Weighted cluster bounds for the attractive Hubbard model on a two-dimensional net with triangles, four-rings and three sites per cell at n = 1

Spin-½ electrons move on an infinite two-dimensional lattice with sites A, B and C in each cell. Each cell's bonds, with the far end's cell offset in brackets, are of four types:
  α: A–B
  β: A–C, B–C
  γ: A–B(1,0), B–A(1,1)
  δ: B–A(0,1)
Coordination numbers are 5 for A and B, and 2 for C.

  H = −Σ_bonds t T_ij + Σ_sites U d_i,

with T_ij = Σ_σ (c†_iσ c_jσ + h.c.), n_i = n_i↑ + n_i↓ and d_i = n_i↑ n_i↓. Here t = 1 and U = −1. There is n = 1 electron per site, and e is the ground-state energy per site. How well do clusters of 2 to 8 sites, and stars, bound e from below?

Bounds are rounded outwards (lower ones down, upper ones up), and levels are rounded down unless marked “about”. Unless stated otherwise, gaps and percentages come from the printed numbers.

Single bonds. Sharing each site's terms equally among its bonds writes H − μ Σ n_i, with μ = −0.5, as a sum of two-site operators h.
  α, 1 per cell (1 = A, 2 = B): h = −T_12 − 0.2(d_1 + d_2) + 0.1(n_1 + n_2). With N = 0 to 4 electrons the lowest levels are 0, −0.9, 0.1 − 0.1√401 ≥ −1.9025, −0.9 and 0.
  β, 2 per cell (1 = A, 2 = C): h = −T_12 − 0.2 d_1 − 0.5 d_2 + 0.1 n_1 + 0.25 n_2. The levels are 0, 0.175 − 0.025√1609 ≥ −0.8279, −1.8327, 0.175 − 0.025√1609 ≥ −0.8279 and 0.
  γ, 2 per cell (1 = A, 2 = B): the same h as α.
  δ, 1 per cell (1 = B, 2 = A): the same h as α.
A cell has ⟨Σ n_i⟩ = 3, so e ≥ [−1.9025 + 2 × (−1.8327) + 2 × (−1.9025) − 1.9025 − 0.5 × 3]/3 ≥ −4.2585.

Stars. Give each site its own terms, with μ = −0.5, and half of each of its bonds. Its neighbours then enter through a single orbital 2, with hopping ½√(Σt²).
  A and B: Σt² = 5 × 1², so h = −√1.25 T_12 − d_1 + 0.5 n_1, with lowest levels 0, 0.25 − 0.25√21 ≥ −0.8957, −2, 0.25 − 0.25√21 ≥ −0.8957 and 0 for N = 0 to 4.
  C: Σt² = 2 × 1², so h = −√0.5 T_12 − d_1 + 0.5 n_1, with lowest levels 0, −0.5, 0.25 − 0.25√33 ≥ −1.1862, −0.5 and 0 for N = 0 to 4.
So e ≥ [2 × (−2.0000) − 1.1862 − 0.5 × 3]/3 ≥ −2.2288.

Upper bounds come from trial states. Uncorrelated sites, filled at random so as to minimize just the on-site terms, have energy −0.5. A BCS state (on-site pair amplitudes up to 0.13) gives e ≤ −1.8556. Separate strips holding 8/9 of the bonds, in matrix-product states of bond dimension 50, give e ≤ −1.7366. A gap is the distance from a lower bound to −1.8556, relative to the energy −0.5 + 1.8556 = 1.3556 gained over the uncorrelated sites.

Anderson's clusters. Averaging a ground state over the lattice's symmetries keeps its energy and gives equivalent terms equal means. The equivalent sites are A ~ B. So if a cluster operator h has the same total coefficient, for each type of term, as one cell of H − μ Σ n_i, then 3e − 3μ = ⟨h⟩, which is at least the lowest level λ of h over all sectors of particle number and Sᶻ. Each bound has its own best μ, and a cluster's means refer to a mixture of the lowest states of h with the right density. Several clusters (I, II, …) may share h, and then their λ add. In equal sharing, each of them counts once for every symmetric copy that it has per cell. The table gives the lower bound on e when each total is shared equally, and when the shares are optimized. Sites are named by position, so B10 is site B of cell (1,0).
row | sites | shape | bonds | largest sector | equal weights | optimized | gap | seconds
(a) | A00 B00 C00; A00 B10 A11 | triangle; path | 1α 2β; 1γ 1δ | 9 | −3.1267 | −2.7840 | 68% | <0.1
(b) | A00 B00 C00 B10; A00 B00 C00 A01 | triangle, one dangling site; triangle, one dangling site | 1α 2β 1γ; 1α 2β 1δ | 36 | −3.0955 | −2.7775 | 68% | 0.2
(c) | A00 B00 C00 B10 A11 | triangle, 4-ring | 1α 2β 2γ 1δ | 100 | −2.3903 | −2.3521 | 37% | <0.1
(d) | A00 B00 C00 A01 A11 | triangle, two dangling sites | 1α 2β 1γ 1δ | 100 | −2.6514 | −2.3764 | 38% | 0.2
(e) | A00 B00 C00 B10 C10 A11 | triangle, 4-ring, one dangling site | 1α 3β 2γ 1δ | 400 | −2.4043 | −2.2989 | 33% | 0.5
(f) | A00 A10 B10 C10 A11 A21 | triangle, three dangling sites | 1α 2β 2γ 1δ | 400 | −2.3669 | −2.1264 | 20% | 0.4
(g) | A00 B00 C00 A01 A11 B11 C11 | two triangles, 4-ring | 2α 4β 2γ 1δ | 1225 | −2.3607 | −2.2216 | 27% | 2
(h) | A00 A10 B10 C10 A11 B20 A21 | triangle, 4-ring, two dangling sites | 1α 2β 3γ 2δ | 1225 | −2.3314 | −2.1249 | 20% | 6
(i) | A00 B00 C00 A01 B10 A11 B11 C11 | two triangles, two 4-rings | 2α 4β 3γ 2δ | 4900 | −2.2691 | −2.1781 | 24% | 9
With equal weights (e) loses to some smaller cluster. Optimized, (f) with 6 sites beats every equal-weight row. At equal size, optimized (f) beats (e) and (h) beats (g) despite having fewer bonds.

Number the sites as listed, from 1. Row (a) has bonds α 12, β 13 23 in I and γ 12, δ 23 in II. Its optimized weights, at μ = 0.35, round to
  h on I = −T_12 − 2(T_13 + T_23)/2 − d_3 − 2(n_1 + n_2)/2 − 0.35 n_3.
  h on II = −2 T_12 − T_23 − 0.56 d_1 − 1.48 d_2 + 0.04 d_3 + 0.42 n_1 + 0.93 n_2 − 0.05 n_3.
With 0, 1, 2, … electrons the lowest levels are about 0.00, −2.81, −5.701, −5.701, −5.701, −5.700, −5.700 on I; 0.00, −1.64, −3.705, −3.702, −3.696, −1.32, 0.60 on II. The proved minima give e ≥ [−5.7012 − 3.7046 + 0.35 × 3]/3 ≥ −2.7853. A separate certificate, not shown, has less rounded coefficients, and its own minima over all particle numbers give −2.7840.

Row (e) has bonds α 12, β 13 23 45, γ 14 26, δ 46. Its optimized weights, at μ = −0.26, round to
  h = −T_12 − 0.6 T_13 − 0.84 T_23 − 0.56 T_45 − 1.23 T_14 − 0.77 T_26 − T_46 − 0.05 d_1 − 0.68 d_2 − 1.27 d_4 − 1.09 d_3 + 0.09 d_5 − 0.52 n_1 + 0.01 n_2 + 0.59 n_4 + 0.44 n_6 + 0.41 n_3 − 0.15 n_5.
The levels are about 0.00, −2.29, −4.68, −5.31, −6.126, −6.122, −6.119, −6.113, −6.086, −5.46, −5.06, −3.18, −1.44. The proved minimum gives e ≥ [−6.1259 − 0.26 × 3]/3 ≥ −2.3020. A separate certificate with less rounded coefficients gives −2.2989.

Row (f) has bonds α 23, β 24 34, γ 13 36, δ 35. Its optimized weights, at μ = −0.16, round to
  h = −T_23 − 0.31 T_24 − 1.69 T_34 − 2(T_13 + T_36)/2 − T_35 + 0.2 d_2 − 2.2 d_3 − d_4 − 0.33 n_2 + 0.65 n_3 + 0.16 n_4.
The levels are about 0.00, −2.41, −5.38, −5.66, −5.900, −5.900, −5.900, −5.900, −5.900, −5.898, −5.895, −3.74, −2.04. The proved minimum gives e ≥ [−5.8998 − 0.16 × 3]/3 = −2.1266. A separate certificate with less rounded coefficients gives −2.1264.

Row (h) has bonds α 23, β 24 34, γ 13 26 37, δ 35 67. In its certificate, at μ = −0.19, h is the sum over rows of the coefficient times the average of the operators.
operators | equal share | mean at equal shares (uncertified) | optimized coefficient, rounded
T_ij on β bonds, total −2:
  T_24 | 1/2 | 1.51 | −0.34
  T_34 | 1/2 | 0.94 | −1.66
T_ij on γ bonds, total −2:
  T_13 | 1/3 | 1.17 | −0.98
  T_26 | 1/3 | 0.72 | −0.04
  T_37 | 1/3 | 0.58 | −0.98
T_ij on δ bonds, total −1:
  T_35 | 1/2 | 0.82 | −1
  T_67 | 1/2 | 1.57 | 0
d_i on A and B, total −2:
  d_1 | 1/6 | 0.45 | 0
  d_2 | 1/6 | 0.22 | 0.02
  d_3 | 1/6 | 0.21 | −2.03
  d_5 | 1/6 | 0.54 | 0
  d_6 | 1/6 | 0.33 | 0.01
  d_7 | 1/6 | 0.34 | 0
n_i on A and B, total 0.38:
  n_1 | 1/6 | 1.24 | 0
  n_2 | 1/6 | 0.89 | −0.25
  n_3 | 1/6 | 0.89 | 0.63
  n_5 | 1/6 | 1.29 | 0
  n_6 | 1/6 | 1.09 | 0
  n_7 | 1/6 | 1.11 | 0
The terms that leave no choice add −T_23 − d_4 + 0.19 n_4.
The levels are about 0.00, −2.38, −5.28, −5.53, −5.797, −5.803, −5.808, −5.808, −5.808, −5.808, −5.808, −5.765, −5.74, −3.57, −1.86. The proved minimum gives e ≥ [−5.8078 − 0.19 × 3]/3 ≥ −2.1260. A separate certificate with less rounded coefficients gives −2.1249. Equal weights let ⟨T_67⟩ exceed ⟨T_35⟩ by 0.75, and the optimum brings both to about 0.87.

Reweighting (h) gains 0.2065, or 43% of its gap at equal weights. By the unrounded bounds of separate runs, reweighting only T_ij gives 61% of that gain, only d_i gives 23% and only n_i gives 17%. Reweighting all but T_ij gives 25%, all but d_i gives 76% and all but n_i gives 91%.

The gap 0.2693 of (h) splits among the terms of H by the difference of their uncertified means:
term | coefficient per site | mean in the bound | in the best trial state | part of the gap
T_ij on α bonds | −1/3 | 0.6516 | 0.3877 | 0.0880
T_ij on β bonds | −2/3 | 1.1408 | 1.0873 | 0.0357
T_ij on γ bonds | −2/3 | 0.8539 | 0.7398 | 0.0761
T_ij on δ bonds | −1/3 | 0.8710 | 0.7398 | 0.0437
d_i on A and B | −2/3 | 0.2932 | 0.3020 | −0.0059
d_i on C | −1/3 | 0.2761 | 0.1813 | 0.0316
These approximate parts add up to 0.2692.

Result: −2.1249 ≤ e ≤ −1.8556, a gap of 20%. The lower bound comes from the separate certificate for row (h).